Weighted clusters for the transverse-field Ising antiferromagnet on the anisotropic kagome lattice, J = (0.5, 1), h = 0.6

Spins 1/2 with Pauli matrices X, Y, Z sit on the infinite anisotropic kagome lattice. Its 2D cell has three sites (A, B1, B2), and B1(0,1) is B1 shifted by (0,1) cells. Each cell's six bonds form two symmetry classes:
class 1, J₁ = 0.5: A–B1, A–B1(0,1), A–B2, A–B2(−1,1) (making a connected net)
class 2, J₂ = 1: B1–B2, B1–B2(−1,0) (making chains)
H = Σ J ZᵢZⱼ − h Σ Xᵢ counts each bond once, with h = 0.6. Bound the ground-state energy per site, e.

Bounds are rounded outwards (lower ones down, upper ones up). Unless stated otherwise, gaps and percentages come from the printed numbers.

Let z₁, z₂ be the means of ⟨ZZ⟩ over each class and x(A), x(B) those of ⟨X⟩ over each letter's sites. Then e = (2/3)z₁ + (2/3)z₂ − 0.2 x(A) − 0.4 x(B). A site's X term anticommutes with its half of its bonds, of norm 1 at an A site and 1.5 at a B site. Their squares add, so e ≥ −(1/3)√(0.6² + 1²) − (2/3)√(0.6² + 1.5²) ≥ −1.4658.

Any state bounds e from above. These repeat a unit along the given cell vectors, perhaps with commuting or disjoint gates on top, so that interval arithmetic can evaluate them on the infinite lattice.
optimized unit | repeated by | e ≤
three unentangled spins | (1,0) (0,1) | −0.9266
three spins with 6 commuting gates exp(−iθSᶻSᶻ), one a bond, in local axes | (1,0) (0,1) | −0.9345
one 12-site cluster | (2,−2) (1,1) | −0.9315
one 15-site cluster joined by three 4-site and one 3-site gate | (2,1) (1,−2) | −0.9356

For Anderson's cluster bound, spread one cell's total couplings, 2 for z₁, 2 for z₂, −0.6 for x(A) and −1.2 for x(B), over the matching terms in a cluster, to make an operator W. Averaged over its symmetry copies, ⟨W⟩ = 3e in the ground state, so e ≥ λ/3 for its lowest eigenvalue λ. The weights can be tuned, and other terms added with weights that cancel over equivalent places, since neither changes that average. These are six of 50 clusters tried with tuned weights, each the best trade-off of bound and simplicity in its size range, except V, picked as a weaker contrast:
I, a triangle with two of its six neighbours: A, B1, B2, B1(1,0), B2(−1,0)
II, B1 with its four neighbours and two further sites: B1, A, A(0,−1), B2, B2(−1,0), B1(1,0), B1(−1,0)
III, a triangle with four of its six neighbours and two further sites: A, B1, B2, A(0,−1), A(1,−1), B1(1,0), B2(−1,0), B1(−1,0), B2(1,0)
IV, a triangle with its six neighbours and two further sites: A, B1, B2, A(0,−1), A(1,−1), B1(1,0), B2(−1,0), B1(0,1), B2(−1,1), B1(−1,0), B2(1,0)
V, A with its four neighbours and six further sites: A, B1, B2, B1(0,1), B2(−1,1), B1(1,0), B2(−1,0), B2(0,1), B1(−1,1), A(1,0), A(−1,0)
VI, a triangle with its six neighbours and four further sites: A, B1, B2, A(0,−1), A(1,−1), B1(1,0), B2(−1,0), B1(0,1), B2(−1,1), A(1,0), A(−1,0), B1(−1,0), B2(1,0)

The table has certified lower bounds on e, with the number of free weights in brackets. The gap is from a row's best bound to the best trial state's energy, relative to that energy's magnitude, 0.9356.
cluster | sites | bonds by class | equal weights | tuned weights | added pair terms | added three-site terms | gap | seconds
I | 5 | 2+3 | −1.0299 | −0.9569 (2) | −0.9507 (4) | −0.9506 (6) | 1.6% | 0.1
II | 7 | 4+4 | −0.9731 | −0.9468 (4) | −0.9430 (14) | −0.9428 (46) | 0.77% | 0.7
III | 9 | 6+5 | −0.9603 | −0.9428 (7) | −0.9406 (30) | −0.9404 (148) | 0.51% | 22
IV | 11 | 8+6 | −0.9719 | −0.9404 (10) | −0.9387 (40) | not run | 0.33% | 12
V | 11 | 8+6 | −1.1459 | −0.9514 (4) | −0.9467 (14) | −0.9463 (54) | 1.1% | 13
VI | 13 | 12+6 | −0.9663 | −0.9393 (13) | −0.9384 (68) | not run | 0.30% | 67
On VI, tuned weights close 88% of the gap from −0.9663 and added pair terms 2.9%. The 9 sites of III beat the 11 of V by 0.0059.

Number the sites of IV from 1 to 11. Each row's terms share its weight evenly.
for | terms | equal weight | mean in a ground state of that W | tuned weight
z₁ | 1–2, 1–3 | 0.5 | −0.063 | 0.904
z₁ | 1–8, 1–9 | 0.5 | −0.159 | 0.325
z₁ | 2–4, 3–5 | 0.5 | −0.059 | 0.39
z₁ | 4–7, 5–6 | 0.5 | −0.062 | 0.381
z₂ | 2–3 | 1/3 | −0.819 | 0.776
z₂ | 2–7, 3–6 | 2/3 | −0.823 | 1.007
z₂ | 6–11, 7–10 | 2/3 | −0.840 | 0.173
z₂ | 8–9 | 1/3 | −0.554 | 0.044
x(A) | 1 | −0.2 | 0.911 | −0.588
x(A) | 4, 5 | −0.4 | 0.975 | −0.012
x(B) | 2, 3 | −0.3 | 0.379 | −0.8
x(B) | 6, 7 | −0.3 | 0.367 | −0.356
x(B) | 8, 9 | −0.3 | 0.768 | 0
x(B) | 10, 11 | −0.3 | 0.507 | −0.044
Equal weights let z₂ be −0.840 on 6–11 but −0.554 on the equivalent 8–9. Tuning gives these two terms the weights 0.087 and 0.044, and both means become −0.834 in a mixture of the tuned W's lowest states. With these rounded weights, interval Cholesky factorization proves W ≥ −2.8212, so e ≥ −0.9404.

That optimum still tells apart operators that the lattice makes equivalent. Added terms equalize the sets (a), (b) and (c) in turn, each the best of up to four tried, using seven of the 30 further free weights.
set | added terms | mean just before its turn | weight
(a) | Y₂Y₃ | 0.134 | 0.0114
(a) | Y₂Y₇, Y₃Y₆ | 0.134 | 0.034
(a) | Y₆Y₁₁, Y₇Y₁₀ | 0.092 | −0.0477
(a) | Y₈Y₉ | 0.826 | 0.0023
(b) | Y₁Y₂, Y₁Y₃ | 0.096 | 0.0226
(b) | Y₁Y₈, Y₁Y₉ | 0.100 | 0.0772
(b) | Y₂Y₄, Y₃Y₅ | 0.075 | −0.1239
(b) | Y₄Y₇, Y₅Y₆ | 0.122 | 0.0241
(c) | Z₂Z₁₁, Z₃Z₁₀ | −0.798 | 0.114
(c) | Z₆Z₇ | −0.815 | −0.114
The 14 earlier weights are now 0.9944, 0.5317, 0.2383, 0.2356, 0.9561, 0.989, −0.0502, 0.1051, −0.5942, −0.0058, −0.9634, −0.1943, −0.0302, −0.0121. With this rounding, W ≥ −2.8175, so e ≥ −0.9392, a gain of 0.0012. With unrounded weights, the three steps bring 32%, 31% and 37% of the gain. The table's −0.9387 comes from a separate certificate, with all 40 free weights tuned to seven decimals.

The best lower bound is the table's entry for VI with added pair terms, whose certificate isn't printed. So −0.9384 ≤ e ≤ −0.9356, which is 0.0090 to 0.0118 below the unentangled state's −0.9266. Diagonalizing 12 sites with periods (2,−2) (1,1) gives an uncertified −0.9370.
uncertified mean | optimum of cluster VI | best trial state | difference × coefficient in e
z₁ | −0.0347 | −0.0268 | 0.0053
z₂ | −0.8434 | −0.8649 | −0.0143
x(A) | 0.9834 | 0.9885 | −0.0010
x(B) | 0.3906 | 0.3588 | 0.0127
The last column adds up to 0.0027, which differs from cluster VI's gap of 0.0028 owing to rounding.

Retuning cluster IV, without added terms, at other values of h gives these bounds, beside its uncertified means:
h | e ≥ | z₁ | z₂ | x(A) | x(B)
0 | −0.6667 | 0.00 | −1.00 | −0.004 | 0.00
0.2 | −0.7413 | −0.005 | −0.98 | 1.00 | 0.12
0.4 | −0.8319 | −0.02 | −0.93 | 0.99 | 0.25
0.8 | −1.0705 | −0.07 | −0.68 | 0.96 | 0.58
1 | −1.2214 | −0.10 | −0.54 | 0.96 | 0.72
1.4 | −1.5623 | −0.11 | −0.36 | 0.97 | 0.86
Used as a trial state at another h, the original ground state has energy e + (−(1/3)x(A) − (2/3)x(B))(h − 0.6), which can't be below that row's bound. Since e ≤ −0.9356, h = 0.8 gives (1/3)x(A) + (2/3)x(B) ≤ (−1.0705 + 0.9356)/(−0.2) ≤ 0.675 and h = 0.4 gives (1/3)x(A) + (2/3)x(B) ≥ (−0.8319 + 0.9356)/0.2 ≥ 0.518.